Lehmann's bounds on four ³B₂ levels of He₃⁴⁺ (isosceles triangle with apex angle 75°, R = 1.25 bohr)

Two electrons move in the continuum around fixed nuclei: He(1) and He(3) are each a distance R from He(2), at an angle of 75°, where R = 1.25. In atomic units Ĥ = h₁ + h₂ + 1/r₁₂, with h = −∇²/2 − 2/r_He(1) − 2/r_He(2) − 2/r_He(3). Energies omit the nuclear repulsion, 2·4/1.25 + 4/1.522 ≈ 9.028. The point group is C2v, with He(1) at (0, 0.76, −0.33), He(2) at (0, 0, 0.66) and He(3) at (0, −0.76, −0.33). In the sector ³B₂ (transforming like y), the levels are E₀ ≤ E₁ ≤ …, with each multiplet counted once. Enclose the lowest few together.

Energy bounds are rounded outwards (lower ones and ρ down, upper ones up), and certified gaps are rounded up. Heights above E₀ and their percentages come from the printed bounds.

The states of h below −0.87 are counted by the eigenvalues above 1 of its Birman–Schwinger kernel. Expanding that in 1950 Sturmians, with a bound on the rest, shows that eigenvalue number 30 is at most 0.963, so there are only 29: 12×a₁ + 7×b₂ + 7×b₁ + 3×a₂. Gaussian orbitals |i⟩ approximate those, and 4×a₁ + 2×b₂ + a₂ + b₁ more allow for correlation. Bounds on their residuals prove h ≥ Σ eᵢ|i⟩⟨i| − 0.87(1 − P), where P projects on all 37. These are the main ones used below, with their radius about the centre of charge, their mean inverse distance from each kind of centre (which shows where they sit) and their e:

orbital | √⟨r²⟩ | ⟨1/r_He(1)⟩ | ⟨1/r_He(2)⟩ | e
1a₁ | 0.874 | 1.19 | 1.51 | −5.739
1b₂ | 1.12 | 1.48 | 0.81 | −4.350
2a₁ | 1.11 | 1.04 | 1.62 | −4.073
2b₂ | 1.8 | 0.68 | 0.74 | −2.146
3b₂ | 2.5 | 0.57 | 0.46 | −1.809
4b₂ | 3.2 | 0.41 | 0.41 | −1.186
5b₂ | 3.5 | 0.38 | 0.39 | −1.166
6b₂ | 3.3 | 0.36 | 0.36 | −1.108

Without repulsion a configuration has its bare energy, the sum of its e. A state with an electron outside P is only known to lie above −5.739 − 0.87 = −6.609, a ceiling on every bound from these orbitals. Bazley's projection restores part of the repulsion: by Cauchy–Schwarz, 1/r₁₂ is at least the operator that is (Q r₁₂ Q)⁻¹ on a set Q of configurations and 0 elsewhere, so that replacement lowers every level.

Alone in Q, a configuration is lifted by 1/⟨r₁₂⟩, which is less than its true ⟨1/r₁₂⟩, while the others stay at their bare energies. The lowest few are:

sector | configuration | bare | ⟨r₁₂⟩ | bare + 1/⟨r₁₂⟩ | ⟨1/r₁₂⟩
³B₂ | 1a₁ 1b₂ | −5.739 − 4.350 = −10.089 | 1.554 | −9.45 | 0.726
³B₂ | 1b₂ 2a₁ | −4.350 − 4.073 = −8.423 | 1.604 | −7.80 | 0.707
³B₂ | 1a₁ 2b₂ | −5.739 − 2.146 = −7.885 | 1.868 | −7.35 | 0.632
³B₂ | 1a₁ 3b₂ | −5.739 − 1.809 = −7.548 | 2.532 | −7.15 | 0.469
³B₂ | 1a₁ 4b₂ | −5.739 − 1.186 = −6.925 | 3.092 | −6.60 | 0.391
³B₂ | 1a₁ 5b₂ | −5.739 − 1.166 = −6.905 | 3.312 | −6.60 | 0.367
³B₂ | 1a₁ 6b₂ | −5.739 − 1.108 = −6.847 | 3.186 | −6.53 | 0.361

That projection supplies a ρ ≤ Eₙ. Take the lowest n Ritz functions ψ of K correlated Gaussians, with upper bounds λ and residuals r = (Ĥ − λ)ψ. If their matrix of (Ĥ − x)(Ĥ − ρ) has k negative eigenvalues, then at least k levels lie between x and ρ, so Eₙ₋ₖ > x. That is Lehmann's bound. Even with half its kinetic energy, h is certified to stay above −7.8. So with T the electrons' kinetic energy and any s > 0, Ĥ + c ≥ (T + s)/2 for c = 15.6 + s/2. Dividing the product by Ĥ + c gives a weighted bound, in which (ρ + c)μ takes the place of ‖r‖² when x is near λ, for a certified μ ≥ 2⟨r|(T + s)⁻¹|r⟩. For comparison, "one by one" estimates the gap from applying that to single functions from the top down, each taking as its ρ the better of the result for the level above and Bazley's bound on it.

³B₂ has 16·9 (a₁⊗b₂) + 8·4 (b₁⊗a₂) = 176 configurations. With Q made from the lowest orbitals:

orbitals | size of Q | E₀ ≥ | E₁ ≥ | E₂ ≥ | E₃ ≥ | E₄ ≥
2 | 1 | −9.446 | −8.423 | −7.885 | −7.548 | −6.925
3 | 2 | −9.445 | −7.885 | −7.798 | −7.548 | −6.925
6 | 4 | −9.429 | −7.885 | −7.797 | −7.548 | −6.925
9 | 11 | −9.424 | −7.792 | −7.548 | −7.344 | −6.925
13 | 21 | −9.418 | −7.776 | −7.344 | −7.141 | −6.925
29 | 105 | −9.411 | −7.770 | −7.327 | −7.127 | ceiling
33 | 140 | −9.400 | −7.761 | −7.314 | −7.122 | ceiling
37 | 176 | −9.389 | −7.744 | −7.310 | −7.109 | ceiling

Take n = 4, ρ = −6.609, s = 5 and c = 18.1. In brackets is each Ritz value's gap to its weighted lower bound, with both rounded outwards:

K | λ₀ | λ₁ | λ₂ | λ₃ | seconds
8 | −9.254 (6.072) | −7.577 (5.477) | −6.853 (3.280) | −6.743 (3.070) | 0.2
16 | −9.333 (1.651) | −7.650 (2.079) | −7.106 (2.299) | −7.011 (1.796) | 0.6
32 | −9.363 (0.095) | −7.707 (0.486) | −7.255 (0.868) | −7.072 (0.958) | 1.4
64 | −9.372 (0.025) | −7.723 (0.081) | −7.284 (0.213) | −7.094 (0.219) | 3.6
128 | −9.3743 (0.0044) | −7.726 (0.017) | −7.289 (0.041) | −7.098 (0.047) | 11
256 | −9.37472 (0.00059) | −7.7271 (0.0022) | −7.2904 (0.0061) | −7.0997 (0.0059) | 40

At K = 256, the certified gaps compare with the estimates from the matrix's diagonal alone:

level | ‖r‖²/(ρ − λ) | unweighted gap | μ(ρ + c)/(ρ − λ) | weighted gap | one by one
E₀ | 0.562/2.76572 ≈ 0.20 | 0.21 | 0.000140·11.491/2.76572 ≈ 0.00058 | 0.00059 | 0.00088
E₁ | 0.654/1.1181 ≈ 0.58 | 0.59 | 0.000204·11.491/1.1181 ≈ 0.0021 | 0.0022 | 0.0053
E₂ | 0.545/0.6814 ≈ 0.80 | 0.85 | 0.000356·11.491/0.6814 ≈ 0.0060 | 0.0061 | 0.021
E₃ | 0.488/0.4907 ≈ 0.99 | 0.95 | 0.000251·11.491/0.4907 ≈ 0.0059 | 0.0059 | 0.0059

level | leading configurations (uncertified) | best enclosure | height above E₀
E₀ | 1a₁ 1b₂ over 99% | [−9.37531, −9.37472] | —
E₁ | 1b₂ 2a₁ 99% | [−7.7293, −7.7271] | [1.64542, 1.64821] (±0.085%)
E₂ | 1a₁ 2b₂ 95% | [−7.2965, −7.2904] | [2.07822, 2.08491] (±0.16%)
E₃ | 1a₁ 3b₂ 95% | [−7.1056, −7.0997] | [2.26912, 2.27561] (±0.14%)